A one-dimensional cluster A₂B₂ with contact forces

The real line holds two bosons A of mass 4 and two bosons B of mass 9. H = Σpᵢ²/2mᵢ + Σgᵢⱼδ(xᵢ − xⱼ) over six pairs (ħ = 1), where g(AA) = −1, g(AB) = −2 and g(BB) = 0. Is A₂B₂ stable, and where is the bottom E of its spectrum?

Decimal bounds, including those on the margin of stability, are rounded outwards (lower ones down, upper ones up). Percentages come from the printed bounds.

A pair of reduced mass μ has the cusp exp(−κ|x|), with κ = −μg: κ(AA) = 1 × 2 = 2, κ(AB) = 2 × 36/13 = 72/13 and κ(BB) = 0 × 9/2 = 0. So A₂ is bound at −½ × 2 × 1 = −1 and AB is bound at −½ × 72/13 × 2 = −72/13.

Hall–Post: the internal kinetic energy is the sum of the pairs' relative ones with weights (mᵢ + mⱼ)/26, and each weight divides that pair's energy. That gives E ≥ −1/(4/13) − 4 × (72/13)/(1/2) = −2473/52 ≥ −47.5577.

Barta: E is at least the least Hψ/ψ of any positive ψ. The product ψ of the six cusps cancels every δ, and decays in each gap at the rate a = Σκ of the pairs spanning it. With vᵢ = −∂ᵢ ln ψ/mᵢ, the four orderings up to reflection have
ordering | a | v | Hψ/ψ = −Σ½mv² | probability
AABB | 170/13, 288/13, 144/13 | −85/26, −59/26, 16/13, 16/13 | −7225/338 − 3481/338 − 1152/169 − 1152/169 = −589/13 | 0.2267
ABAB | 170/13, 170/13, 144/13 | −85/26, 0, 1/2, 16/13 | −7225/338 − 1/2 − 1152/169 = −373/13 | 0.3840
ABBA | 170/13, 170/13, 170/13 | −85/26, 0, 0, 85/26 | −7225/338 − 7225/338 = −7225/169 | 0.1626
BAAB | 144/13, 170/13, 144/13 | −16/13, −1/2, 1/2, 16/13 | −1152/169 − 1/2 − 1/2 − 1152/169 = −2473/169 | 0.2267
The least value, in AABB, proves E ≥ −589/13 ≥ −45.3077. The probabilities go as 1/Πa, halved for ABBA and BAAB with no separate mirror image, and averaging with their unrounded values gives E ≤ −502945/15937 ≤ −31.5583.

The v need not be a gradient. Squaring ∂ᵢ + mᵢvᵢ proves E ≥ −max Σ½mv² whenever the separation speeds of two neighbours, before and after their exchange, add up to at least −2g: 2 for AA, 4 for AB and 0 for BB. The optimum rounds to this, with v reversed and negated in mirror images.
ordering | v | Σ½mv²
AABB | −2.87, −1.87, 1.06, 1.06 | 33.58
ABAB | −3.12, −0.52, 0.55, 1.65 | 33.54185
ABBA | −2.9, 0, 0, 2.9 | 33.64
BAAB | −1.9, −0.5, 0.5, 1.9 | 33.49
In ABAB, for instance, AB has 2.6 + 1.4 = 4 with BAAB, BA has 1.07 + 2.93 = 4 with AABB and AB has 1.1 + 2.9 = 4 with ABBA. Hence E ≥ −33.64.

For an upper bound, let the rate in a gap depend freely on the two groups that it separates: a = 12.3 for A–AB₂, 13.2 for B–A₂B, 20.7 for A₂–B₂ and 15.1 for AB–AB.
ordering | probability, rounded to sum to 1 | v | Σ½mv² | contacts Σga
AABB | 0.2670 | −3.075, −2.1, 5/6, 22/15 | 40.54 | −12.3 − 41.4 = −53.7
ABAB | 0.3660 | −3.075, −14/45, 0.475, 22/15 | 29.48 | −24.6 − 30.2 − 26.4 = −81.2
ABBA | 0.1964 | −3.075, −14/45, 14/45, 3.075 | 38.69 | −24.6 − 24.6 = −49.2
BAAB | 0.1706 | −22/15, −0.475, 0.475, 22/15 | 20.26 | −26.4 − 15.1 − 26.4 = −67.9
The unrounded entries give E ≤ −32.6347, and sums of 3, 8 and 24 such functions, with identical particles told apart and then symmetrized, give −32.8158, −32.9392 and −32.9660 (1.4 s).

Against E ≤ −32.9660, relative gaps are 44% for Hall–Post, 37% for Barta and 1.8% for the unrounded v, whose bound is −33.5687 (10 ms). Uncertified, the optimum's multipliers (and the trial state) give probability 0.344 (0.367) to ABAB, 0.310 (0.283) to AABB and 0.221 (0.201) to ABBA, the trial state's three likeliest orderings, while ⟨δ⟩ is 5.96 (5.87) for AA, 7.65 (7.51) for AB and 5.51 (6.18) for BB.

The same bound on the fragments gives thresholds of at least −14.9509 for B + A₂B, at least −12.8682 for A + AB₂, −144/13 for AB + AB and −1 for A₂ + B₂. So A₂B₂ is stable, by at least 18.0151, or about 55% of |E|.